One electron on the bare nuclei of C₄H₂N₂O₂ (SMILES O=C=Nc1ncco1)

The 10 nuclei of C₄H₂N₂O₂ are fixed by this idealized Z-matrix, in bohr and degrees:
O1
C2 O1 2.2
N3 C2 2.2 O1 180
C4 N3 2.55 C2 111.5
N5 C4 2.5 N3 130 C2 0
C6 N5 2.6 C4 105.5 N3 180
C7 C6 2.6 N5 109.5 C4 0
O8 C7 2.55 C6 108 N5 0
H9 C6 2.05 N5 122 C4 180
H10 C7 2.05 C6 135.5 N5 180
One nonrelativistic electron in ℝ³ has H = −½Δ − Σ Zᵢ/rᵢ in atomic units. We enclose the deepest levels of this ion, C₄H₂N₂O₂⁵⁵⁺.

Bounds are rounded outwards (lower ones down, upper ones up). Percentages come from the printed numbers.

Near a nucleus Z, the other 9 attract by Φ + U₁ + U₂ + …, where the multipole Uₗ has the angular mean square (Mₗrˡ)²/(2l+1), so M₁ is the field. Its 1s level should be near e = −Z²/2 − Φ. Distances are shown rounded, but all sums use them unrounded.
O1: Φ = 6/2.2 + 7/4.4 + 6/5.84 + 7/6.17 + 6/8.76 + 6/9.84 + 8/8.41 + 1/10.1 + 1/11.8 ≈ 8.911, so e ≈ −40.911. The fields, 1.2 from C2, 0.36 from N3, 0.18 from N5, 0.18 from C4 and 5 more, combine to M₁ = 2.14; M₂ = 0.694 and M₃ = 0.278.
C2: Φ = 8/2.2 + 7/2.2 + 6/3.93 + 7/4.97 + 6/7.43 + 6/8.06 + 8/6.36 + 1/9.04 + 1/9.98 ≈ 12.775, so e ≈ −30.775. The fields, 1.7 from O1, 1.4 from N3, 0.39 from C4, 0.28 from N5 and 5 more, combine to M₁ = 0.919; M₂ = 1.48 and M₃ = 0.058.
N3: Φ = 8/4.4 + 6/2.2 + 6/2.55 + 7/4.58 + 6/6.58 + 6/6.54 + 8/4.47 + 1/8.46 + 1/8.30 ≈ 12.288, so e ≈ −36.788. The fields, 1.2 from C2, 0.92 from C4, 0.41 from O1, 0.40 from O8 and 5 more, combine to M₁ = 1.92; M₂ = 0.741 and M₃ = 0.370.
C4: Φ = 8/5.84 + 6/3.93 + 7/2.55 + 7/2.5 + 6/4.06 + 6/4.14 + 8/2.65 + 1/6.01 + 1/6.05 ≈ 14.724, so e ≈ −32.724. The fields, 1.1 from O8, 1.1 from N5, 1.1 from N3, 0.39 from C2 and 5 more, combine to M₁ = 0.435; M₂ = 0.854 and M₃ = 0.373.
N5: Φ = 8/6.17 + 6/4.97 + 7/4.58 + 6/2.5 + 6/2.6 + 6/4.25 + 8/4.26 + 1/4.08 + 1/6.28 ≈ 12.440, so e ≈ −36.940. The fields, 0.96 from C4, 0.89 from C6, 0.44 from O8, 0.33 from N3 and 5 more, combine to M₁ = 1.94; M₂ = 0.563 and M₃ = 0.230.
C6: Φ = 8/8.76 + 6/7.43 + 7/6.58 + 6/4.06 + 7/2.6 + 6/2.6 + 8/4.17 + 1/2.05 + 1/4.31 ≈ 11.903, so e ≈ −29.903. The fields, 1.0 from N5, 0.89 from C7, 0.46 from O8, 0.36 from C4 and 5 more, combine to M₁ = 1.98; M₂ = 0.563 and M₃ = 0.262.
C7: Φ = 8/9.84 + 6/8.06 + 7/6.54 + 6/4.14 + 7/4.25 + 6/2.6 + 8/2.55 + 1/4.20 + 1/2.05 ≈ 11.899, so e ≈ −29.899. The fields, 1.2 from O8, 0.89 from C6, 0.39 from N5, 0.35 from C4 and 5 more, combine to M₁ = 2.08; M₂ = 0.595 and M₃ = 0.286.
O8: Φ = 8/8.41 + 6/6.36 + 7/4.47 + 6/2.65 + 7/4.26 + 6/4.17 + 6/2.55 + 1/6.16 + 1/3.92 ≈ 11.585, so e ≈ −43.585. The fields, 0.92 from C7, 0.86 from C4, 0.39 from N5, 0.35 from N3 and 5 more, combine to M₁ = 2.01; M₂ = 0.516 and M₃ = 0.224.

Cutting space into disjoint balls and their exterior, with Neumann conditions, lowers every level. For a nucleus alone in a ball of radius d, the slopes of hydrogen's regular s and p solutions at Zd give floors, in units of Z²: O (d = 0.7) has its first two levels above −0.503×64 and −0.181×64; N (d = 0.8) has its first two levels above −0.503×49 and −0.181×49; C (d = 0.8) has its first two levels above −0.509×36 and −0.193×36; H (d = 0.6) has no level under −2.557. In C4's ball the others attract by at most Σ Z/(distance − 0.8) ≈ 8/5.04 + 6/3.13 + 7/1.75 + 7/1.7 + 6/3.26 + 6/3.34 + 8/1.85 + 1/5.21 + 1/5.25, which rounds up to 20.0. The exterior's potential is harmonic, so it is lowest on some ball's surface. For each ball, here are that attraction, the floors under its first two levels, and the floor under the potential on its surface.
ball | others | first | second | surface
O1 | 11.0 | −43.2 | −22.6 | −22.5
C2 | 17.8 | −36.2 | −24.8 | −25.3
N3 | 16.4 | −41.1 | −25.3 | −25.2
C4 | 20.0 | −38.4 | −27.0 | −27.5
N5 | 16.2 | −40.9 | −25.1 | −25.0
C6 | 15.7 | −34.1 | −22.7 | −23.2
C7 | 15.8 | −34.2 | −22.8 | −23.3
O8 | 14.5 | −46.7 | −26.1 | −26.0
H9 (the worst H) | 13.1 | −15.7 | – | −14.8
So at most 8 levels lie under ρ = −27.5, set by C4's surface, and the ground energy is at least −46.7, against −1568 for the united atom.

With that count, Temple's lower bound lies about σ²/(−27.5 − e) under the energy of a trial function with variance σ². A plain 1s has σ² ≈ M₁²/Z² + 9M₂²/2Z⁴ + 45M₃²/Z⁶. The factor 1 + Σ Uₗ(1/(lZ²) + r/((l+1)Z)), over l ≤ L, cancels those multipoles and gains about 9M₁²/4Z⁴ + 15M₂²/2Z⁶ + 525M₃²/8Z⁸.
O1: σ² ≈ 2.14²/64 + 0.694²/910 + 0.278²/5825 ≈ 0.072, and with every remainder bounded it is at most 0.073, costing 0.073/13.4 = 0.0054. Polarizing gains 0.0025 + 1.4×10⁻⁵ + 3.0×10⁻⁷, and leaves σ² ≤ 0.00081, 7.3×10⁻⁵, 5.3×10⁻⁵ for L = 1, 2, 3.
C2: σ² ≈ 0.919²/36 + 1.48²/288 + 0.058²/1037 ≈ 0.031, and with every remainder bounded it is at most 0.032, costing 0.032/3.28 = 0.0098. Polarizing gains 0.0015 + 0.00035 + 1.3×10⁻⁷, and leaves σ² ≤ 0.0082, 0.00021, 0.00021 for L = 1, 2, 3.
N3: σ² ≈ 1.92²/49 + 0.741²/534 + 0.370²/2614 ≈ 0.076, and with every remainder bounded it is at most 0.077, costing 0.077/9.29 = 0.0083. Polarizing gains 0.0035 + 3.5×10⁻⁵ + 1.6×10⁻⁶, and leaves σ² ≤ 0.0012, 0.00018, 0.00011 for L = 1, 2, 3.
C4: σ² ≈ 0.435²/36 + 0.854²/288 + 0.373²/1037 ≈ 0.0079, and with every remainder bounded it is at most 0.0081, costing 0.0081/5.22 = 0.0016. Polarizing gains 0.00033 + 0.00012 + 5.4×10⁻⁶, and leaves σ² ≤ 0.0029, 0.00018, 2.1×10⁻⁵ for L = 1, 2, 3.
N5: σ² ≈ 1.94²/49 + 0.563²/534 + 0.230²/2614 ≈ 0.077, and with every remainder bounded it is at most 0.078, costing 0.078/9.44 = 0.0083. Polarizing gains 0.0035 + 2.0×10⁻⁵ + 6.0×10⁻⁷, and leaves σ² ≤ 0.00083, 0.00013, 9.9×10⁻⁵ for L = 1, 2, 3.
C6: σ² ≈ 1.98²/36 + 0.563²/288 + 0.262²/1037 ≈ 0.11, and with every remainder bounded it is at most 0.12, costing 0.12/2.40 = 0.050. Polarizing gains 0.0068 + 5.1×10⁻⁵ + 2.7×10⁻⁶, and leaves σ² ≤ 0.0021, 0.00048, 0.00040 for L = 1, 2, 3.
C7: σ² ≈ 2.08²/36 + 0.595²/288 + 0.286²/1037 ≈ 0.12, and with every remainder bounded it is at most 0.13, costing 0.13/2.40 = 0.054. Polarizing gains 0.0075 + 5.7×10⁻⁵ + 3.2×10⁻⁶, and leaves σ² ≤ 0.0024, 0.00059, 0.00049 for L = 1, 2, 3.
O8: σ² ≈ 2.01²/64 + 0.516²/910 + 0.224²/5825 ≈ 0.063, and with every remainder bounded it is at most 0.064, costing 0.064/16.1 = 0.0040. Polarizing gains 0.0022 + 7.6×10⁻⁶ + 2.0×10⁻⁷, and leaves σ² ≤ 0.00039, 4.8×10⁻⁵, 3.7×10⁻⁵ for L = 1, 2, 3.

Lehmann's method treats the 8 functions together: if (H−λ)(H−ρ) is negative on the span of m of them, m levels lie between λ and ρ. Terms between sites are bounded by Cauchy–Schwarz. This and Ritz's upper bounds take 1.2 s of interval arithmetic. The table has each level's enclosure without polarization, its widths before rounding as L grows, and the best enclosure.
level | near | L=0 | widths at L=1, 2, 3 | best | width/Φ
1 | O8 | [−43.5885, −43.5845] | 2×10⁻⁵, 3×10⁻⁶, 2×10⁻⁶ | [−43.586759, −43.586756] | 3×10⁻⁵%
2 | O1 | [−40.9166, −40.9111] | 6×10⁻⁵, 5×10⁻⁶, 3×10⁻⁶ | [−40.913725, −40.913720] | 6×10⁻⁵%
3 | N5 | [−36.9483, −36.9399] | 9×10⁻⁵, 1×10⁻⁵, 9×10⁻⁶ | [−36.943570, −36.943560] | 8×10⁻⁵%
4 | N3 | [−36.7966, −36.7882] | 0.0001, 2×10⁻⁵, 1×10⁻⁵ | [−36.791753, −36.791742] | 9×10⁻⁵%
5 | C4 | [−32.7256, −32.7239] | 0.0005, 3×10⁻⁵, 5×10⁻⁶ | [−32.724439, −32.724433] | 4×10⁻⁵%
6 | C2 | [−30.7853, −30.7754] | 0.003, 7×10⁻⁵, 7×10⁻⁵ | [−30.77734, −30.77726] | 0.0006%
7 | C6 | [−29.952, −29.902] | 0.002, 0.0008, 0.0009 | [−29.9106, −29.9097] | 0.008%
8 | C7 | [−29.951, −29.898] | 0.002, 0.0008, 0.0008 | [−29.9072, −29.9063] | 0.008%

The O levels spread over at least 2.67, from O8 up to O1. The N levels spread over at least 0.151, from N5 up to N3. The C levels spread over at least 2.81, from C4 up to C7. To more digits C7's e is in [−29.8993905, −29.8993904], so level 8 lies between 0.00690 and 0.00781 below it. The balls' −46.7 was 7.1% too low.